Building the Kantorovich potential of four electrons on 10 sites of a square lattice

A finite lattice model has four electrons, at most one per site. The sites are A (1,0), B (2,0), C (3,0), D (4,0), E (0,1), F (1,1), G (2,1), H (3,1), J (4,1), K (2,2):

    A B C D
  E F G H J
      K

The Coulomb pair energy 60/r is rounded to w = 60, 42, 30, 27, 21, 20, 19, 15, 15 at squared distances r² = 1, 2, 4, 5, 8, 9, 10, 16, 17. The mean occupations are ρ = A 0.6, B 0.4, C 0.2, D 0.2, E 0.6, F 0.8, G 0.4, H 0.2, J 0.2, K 0.4. A plan is a mixture of configurations (lists of occupied sites) with these means, and V is the least mean repulsion of any plan. No quantum state with these occupations has less.

The pair energies are
   B  C  D  E  F  G  H  J  K
A 60 30 20 42 60 42 27 19 27
B    60 30 27 42 60 42 27 30
C       60 19 27 42 60 42 27
D          15 19 27 42 60 21
E             60 30 20 15 27
F                60 30 20 42
G                   60 30 60
H                      60 42
J                         27

Given any potential u on the sites, call a configuration's repulsion minus its sum of u its net energy. If c is the lowest of the 210 net energies, averaging gives V ≥ c + Σ u_i ρ_i. Start from the Hartree potential Σ_{j≠i} w_ij ρ_j, rounded: u = A 144, B 154, C 135, D 100, E 121, F 149, G 171, H 142, J 102, K 125. The lowest is ACEG, with c = 205 − 144 − 135 − 121 − 171 = −366, so V ≥ −366 + 554 = 188.

If every lowest configuration has at most k electrons in a set S, but ρ(S) > k, raising u on S by δ gains δ(ρ(S) − k), until a fuller configuration ties. Each step scans many sets for an S with a large gain. It lists the configurations that are lowest, then one that ties with them soonest and its present net energy.
1. S = F has ρ = 0.8 but gets none from ACEG. BEFH has 1 there, at 221 − 154 − 121 − 149 − 142 = −345, so δ = 21. Now u = (144, 154, 135, 100, 121, 170, 171, 142, 102, 125), c = −366, V ≥ 204.8.
2. S = ABEFGK has ρ = 3.2 but gets 3 from ACEG, BEFH. BEFK has 4 there, at 228 − 154 − 121 − 170 − 125 = −342, so δ = 24. Now u = (168, 178, 135, 100, 145, 194, 195, 142, 102, 149), c = −438, V ≥ 209.6.
3. S = ADEFJ has ρ = 2.4 but gets 2 from ACEG, BEFH, BEFK. ADEG has 3 there, at 176 − 168 − 100 − 145 − 195 = −432, so δ = 6. Now u = (174, 178, 135, 106, 151, 200, 195, 142, 108, 149), c = −450, V ≥ 212.
4. S = AF has ρ = 1.4 but gets 1 from ACEG, ADEG, AEGJ, BEFH, BEFK. ADFG has 2 there, at 228 − 174 − 106 − 200 − 195 = −447, so δ = 3. Now u = (177, 178, 135, 106, 151, 203, 195, 142, 108, 149), c = −453, V ≥ 213.2.
5. S = AHK has ρ = 1.2 but gets 1 from ACEG, ADEG, ADFG, AEGJ, BEFH, BEFK. ACFK has 2 there, at 213 − 177 − 135 − 203 − 149 = −451, so δ = 2. Now u = (179, 178, 135, 106, 151, 203, 195, 144, 108, 151), c = −455, V ≥ 213.6.

The lowest configurations can now be mixed into ρ, and such a plan attains the bound:
probability | configuration | repulsion | sum of u
0.2 | ACFK | 30 + 60 + 27 + 27 + 27 + 42 = 213 | 668
0.2 | ADFG | 20 + 60 + 42 + 19 + 27 + 60 = 228 | 683
0.2 | AEGJ | 42 + 42 + 19 + 30 + 15 + 30 = 178 | 633
0.2 | BEFH | 27 + 42 + 42 + 60 + 20 + 30 = 221 | 676
0.2 | BEFK | 27 + 42 + 30 + 60 + 27 + 42 = 228 | 683
Hence V = 0.2·213 + 0.2·228 + 0.2·178 + 0.2·221 + 0.2·228 = 213.6, which is 63.24 below the mean field, Σ_{i<j} w_ij ρ_i ρ_j = 276.84. Relative to that 63.24, the gap was 40% initially, 14% after step 1, 2.5% after step 3 and 0.63% after step 4.

An error in the potential leaves the bound valid, at this price:
change | a lowest configuration | change in c | change in Σ u_i ρ_i | loss
u_F + 5 | ACFK | −5 | 4 | 1
u_F − 5 | ACEG | 0 | −4 | 4
u_E + 5 | ACEG | −5 | 3 | 2
u_E − 5 | ACFK | 0 | −3 | 3
u_G + 5 | ACEG | −5 | 2 | 3
u_G − 5 | ACFK | 0 | −2 | 2
u_C + 5 | ACEG | −5 | 1 | 4
u_C − 5 | ADEG | 0 | −1 | 1